First stop band of a dielectric stack of two layers

An infinite stack of period 1 has thicknesses d = 0.8 and 0.2 and permittivities ε = 2.25 and 6. Let ν be the period over the vacuum wavelength, and λ = (2πν)². At normal incidence −(p u′)′ = λ w u, with p = 1 and w = ε. Bound the edges ν₁ and ν₂ of the first gap.

Bounds are rounded outwards (lower ones down, upper ones up). Percentages come from the printed numbers, and those after “at least” are rounded down.

The edges are the two lowest antiperiodic eigenvalues λⱼ = 1/xⱼ, and by Hadamard's theorem the period's transfer matrix has (2 + tr T)/4 = Π(1 − λxⱼ). A layer with r = d/p, m = wd and φ² = λrm multiplies (u, pu′) by [[cos φ, r sin φ/φ], [−λm sin φ/φ, cos φ]]. The running product T is a power series with exact rational coefficients, shown here cut short and rounded:

through layer | r | m | T₁₁ | T₁₂ | T₂₁ | T₂₂
1 | 0.8 | 1.8 | 1 − 0.72λ + 0.0864λ² | 0.8 − 0.192λ | −1.8λ + 0.432λ² | 1 − 0.72λ + 0.0864λ²
2 | 0.2 | 1.2 | 1 − 1.2λ + 0.276λ² | 1 − 0.44λ | −3λ + 1.56λ² | 1 − 1.8λ + 0.444λ²

The full, unrounded product has
(2 + tr T)/4 ≈ 1 − 0.75 λ + 0.180000 λ² − 0.0171600 λ³ + 0.000875314 λ⁴ − 2.77755×10⁻⁵ λ⁵ + …

The xⱼ are the Green's operator's eigenvalues, all positive, and Newton's identities give its traces sₙ = Σ xⱼⁿ:
s₁ = Σr Σm/4 = 1×3/4 = 0.75
s₂ ≈ 0.75 s₁ − 0.180000 × 2 ≈ 0.202500
s₃ ≈ 0.75 s₂ − 0.180000 s₁ + 0.0171600 × 3 ≈ 0.0683550
s₄ ≈ 0.75 s₃ − 0.180000 s₂ + 0.0171600 s₁ − 0.000875314 × 4 ≈ 0.0241850
s₅ ≈ 0.75 s₄ − 0.180000 s₃ + 0.0171600 s₂ − 0.000875314 s₁ + 2.77755×10⁻⁵ × 5 ≈ 0.00879214

Since x₁ ≤ s₁, ν₁ ≥ 0.183 (Lyapunov, Krein). The ratio sₙ/sₙ₋₁ bounds x₁ from below, being a weighted mean of the xⱼ. Likewise the roots of (s₃ − xs₂)(s₅ − xs₄) = (s₄ − xs₃)² are Ritz values, and bound x₁ and x₂ from below. From these s₂ to s₅, x² − 0.56538x + 0.071415 ≈ 0, so x₁ ≥ 0.37487 and x₂ ≥ 0.190. Each leaves less of s₅ for the other: x₁⁵ + x₂⁵ ≤ s₅, with x₂ ≤ x₁, gives x₁ ≤ 0.38578 and x₂ ≤ 0.269. The exact traces confirm all four. Without rounding, in terms of ν = 1/(2π√x), and ending at other traces, against a true gap of about 0.072034 (uncertified, from the roots of 2 + tr T):

last trace | ν₁ | ν₂ | share of the gap proved
1 | ≥ 0.183 | ≥ 0.259 | none
2 | [0.237, 0.307] | ≥ 0.282 | none
3 | [0.248, 0.274] | ≥ 0.285 | 15.3%
4 | [0.253, 0.267] | [0.291, 0.643] | 33.3%
5 | [0.2562, 0.2600] | [0.307, 0.365] | 65.2%
6 | [0.25744, 0.25787] | [0.3240, 0.3341] | 91.8%
7 | [0.257589, 0.257626] | [0.3287, 0.3303] | 98.7%
8 | [0.2576023, 0.2576055] | [0.32951, 0.32972] | 99.8%
9 | [0.2576034, 0.2576038] | [0.329620, 0.329649] | 99.98%

Nine traces take 11 ms and forbid 0.2576038 < ν < 0.329620, a band 25% as wide as its central frequency. By their upper bounds, the two edges supply at least 50% and 31% of s₁, and 81% and 18% of s₃. The travel time is Σ√(rm) ≈ 1.20 + 0.490, so Bragg's condition gives ν ≈ 0.296, inside the gap.